Which solvable potential comes closest to the cut-off Coulomb potential?

In the continuum in three dimensions, H = −½∇² + V(r) in atomic units, with V(r) = −1/(r + 20). With n radial nodes, bound the levels (n = 0, ℓ = 3), (n = 2, ℓ = 1), (n = 0, ℓ = 6) and (n = 2, ℓ = 3) by pointwise comparison with solvable potentials. Errors, in brackets, are relative to the binding energy.

Bounds are rounded outwards (lower ones down, upper ones up). Errors and the gap come from the printed numbers.

Let U be V plus the centrifugal term. If U − W ≥ c everywhere, min–max puts each level above c plus W's level, and U − W ≤ c puts it below. Each c is proved in interval arithmetic, for rounded parameters. Only some of the forms tried are listed. On each side the last is the best, leaving aside any that barely improves on a simpler one. Errors are measured from the middle of the node count's interval.

For n = 0, ℓ = 3, U = −1/(r + 20) + 6/r², and a validated node count gives −0.0112783 < E < −0.0112782.
- The Coulomb form, W = ½[s(s − 1)/r² − b/r], has the level ½[−b²/(2n + 2s)²]. With s = 4 and b = 0.853: W = 6/r² − 0.4265/r and U − W ≥ −0.006019, tightest at r ≈ 38. Adding ½[−(0.853/8)²] ≈ −0.005684 gives E ≥ −0.01171 (3.8%).
- The Pöschl–Teller form, W = ½[α²s(s − 1)/sinh²(αr) − α²b(b + 1) sech²(αr)], has the level ½[−α²(b − s − 2n)²] if b > s + 2n. With α = 0.023, s = 3.33 and b = 6.6: W = 0.00205222905/sinh²(0.023r) − 0.01326732 sech²(0.023r) and U − W ≥ −0.0085072, tightest at r ≈ 27 and 50. Adding ½[−(0.023·3.27)²] ≈ −0.0028283 gives E ≥ −0.011336 (0.51%).
- From below, the search found no gain from moving s away from 4 in the Coulomb form.
- Pöschl–Teller, with α = 0.015, s = 4 and b = 13.8: W = 0.00135/sinh²(0.015r) − 0.022977 sech²(0.015r) and U − W ≤ 0.000111, tightest at r ≈ 41. Adding ½[−(0.015·9.8)²] ≈ −0.010805 gives E ≤ −0.01069 (5.2%).
- Kratzer, with s = 5.88 and b = 1.75: W = 14.3472/r² − 0.875/r and U − W ≤ 0.000009, tightest at r ≈ 37 and ∞. Adding ½[−(1.75/11.76)²] ≈ −0.011072 gives E ≤ −0.01106 (1.9%).
- The trigonometric Rosen–Morse form, W = ½[s(s − 1)α²/sin²(αr) − bα cot(αr)], has the level ½[−b²/(2n + 2s)² + α²(n + s)²] inside a wall at π/α. With α = 0.012, s = 4.91 and b = 1.15: W = 0.0013822632/sin²(0.012r) − 0.0069 cot(0.012r) and U − W ≤ −0.006135, tightest at r ≈ 52. Adding ½[0.05892² − (1.15/9.82)²] ≈ −0.0051214 gives E ≤ −0.011256 (0.20%).
The gap is 0.71%. This is how far the two best curves lie from U:
r | 20 | 30 | 41 | 55 | 71
probability inside r | 2% | 16% | 50% | 85% | 98%
Pöschl–Teller, below | 0.000278 | 0.000010 | 0.000022 | 0.000012 | 0.000249
trigonometric Rosen–Morse, above | 0.000133 | 0.000005 | 0.000009 | 0.000001 | 0.000067

For n = 2, ℓ = 1, U = −1/(r + 20) + 1/r², and a validated node count gives −0.009461 < E < −0.009460.
- Coulomb, with s = 2 and b = 0.85: W = 1/r² − 0.425/r and U − W ≥ −0.006058, tightest at r ≈ 37. Adding ½[−(0.85/8)²] ≈ −0.005645 gives E ≥ −0.01171 (24%).
- Pöschl–Teller, with α = 0.025, s = 1.57 and b = 7.61: W = 0.00027965625/sinh²(0.025r) − 0.02047565625 sech²(0.025r) and U − W ≥ −0.008634, tightest at r ≈ 11 and 66. Adding ½[−(0.025·2.04)²] ≈ −0.001301 gives E ≥ −0.00994 (5.1%).
- Pöschl–Teller, with α = 0.011, s = 2 and b = 17.1: W = 0.000121/sinh²(0.011r) − 0.018725355 sech²(0.011r) and U − W ≤ 0, tightest at r ≈ 59 and ∞. Adding ½[−(0.011·11.1)²] ≈ −0.007454 gives E ≤ −0.00745 (21%).
- Kratzer, with s = 4.69 and b = 1.71: W = 8.65305/r² − 0.855/r and U − W ≤ 0.000015, tightest at r ≈ 32 and ∞. Adding ½[−(1.71/13.38)²] ≈ −0.008167 gives E ≤ −0.00815 (14%).
- Trigonometric Rosen–Morse, with α = 0.014, s = 3.04 and b = 0.934: W = 0.0006077568/sin²(0.014r) − 0.006538 cot(0.014r) and U − W ≤ −0.007401, tightest at r ≈ 14 and 72. Adding ½[0.07056² − (0.934/10.08)²] ≈ −0.001803 gives E ≤ −0.00920 (2.8%).

For n = 0, ℓ = 6, U = −1/(r + 20) + 21/r², and a validated node count gives −0.00606702 < E < −0.00606701.
- Coulomb, with s = 7 and b = 1.26: W = 21/r² − 0.63/r and U − W ≥ −0.002128, tightest at r ≈ 77. Adding ½[−(1.26/14)²] ≈ −0.004050 gives E ≥ −0.00618 (1.9%).
- Pöschl–Teller, with α = 0.012, s = 5.49 and b = 10.1: W = 0.0017748072/sinh²(0.012r) − 0.00807192 sech²(0.012r) and U − W ≥ −0.0045555, tightest at r ≈ 59. Adding ½[−(0.012·4.61)²] ≈ −0.0015302 gives E ≥ −0.006086 (0.31%).
- The oscillator form, W = ½[s(s − 1)/r² + b²r²], has the level ½[b(4n + 2s + 1)]. With s = 7 and b = 0.00102: W = 21/r² + 0.0000005202r² and U − W ≤ −0.013281, tightest at r ≈ 86. Adding ½[0.00102·15] ≈ 0.007650 gives E ≤ −0.00563 (7.2%).
- Kratzer, with s = 8.69 and b = 1.91: W = 33.41305/r² − 0.955/r and U − W ≤ 0.0000004, tightest at r ≈ 74 and ∞. Adding ½[−(1.91/17.38)²] ≈ −0.0060386 gives E ≤ −0.006038 (0.48%).
- Trigonometric Rosen–Morse, with α = 0.004, s = 8.1 and b = 1.61: W = 0.00046008/sin²(0.004r) − 0.00322 cot(0.004r) and U − W ≤ −0.00165098, tightest at r ≈ 61 and 94. Adding ½[0.0324² − (1.61/16.2)²] ≈ −0.00441358 gives E ≤ −0.0060645 (0.041%).

For n = 2, ℓ = 3, U = −1/(r + 20) + 6/r², and a validated node count gives −0.0066050 < E < −0.0066049.
- Coulomb, with s = 4 and b = 1.15: W = 6/r² − 0.575/r and U − W ≥ −0.002922, tightest at r ≈ 63. Adding ½[−(1.15/12)²] ≈ −0.004592 gives E ≥ −0.00752 (14%).
- Pöschl–Teller, with α = 0.016, s = 3.11 and b = 9.89: W = 0.0008399488/sinh²(0.016r) − 0.0137858688 sech²(0.016r) and U − W ≥ −0.005809, tightest at r ≈ 25 and 98. Adding ½[−(0.016·2.78)²] ≈ −0.000989 gives E ≥ −0.00680 (3.0%).
- Pöschl–Teller, with α = 0.008, s = 4 and b = 20.8: W = 0.000384/sinh²(0.008r) − 0.01451008 sech²(0.008r) and U − W ≤ 0.000027, tightest at r ≈ 86 and ∞. Adding ½[−(0.008·12.8)²] ≈ −0.005243 gives E ≤ −0.00521 (21%).
- Kratzer, with s = 6.25 and b = 1.85: W = 16.40625/r² − 0.925/r and U − W ≤ 0.000052, tightest at r ≈ 51. Adding ½[−(1.85/16.5)²] ≈ −0.006286 gives E ≤ −0.00623 (5.7%).
- Trigonometric Rosen–Morse, with α = 0.0067, s = 5.17 and b = 1.35: W = 0.0004838895105/sin²(0.0067r) − 0.0045225 cot(0.0067r) and U − W ≤ −0.0032678, tightest at r ≈ 28. Adding ½[0.048039² − (1.35/14.34)²] ≈ −0.0032775 gives E ≤ −0.006545 (0.91%).

By these comparisons, the step from (n = 0, ℓ = 3) up to (n = 2, ℓ = 1) is between 0.00131 and 0.00214, which proves their order.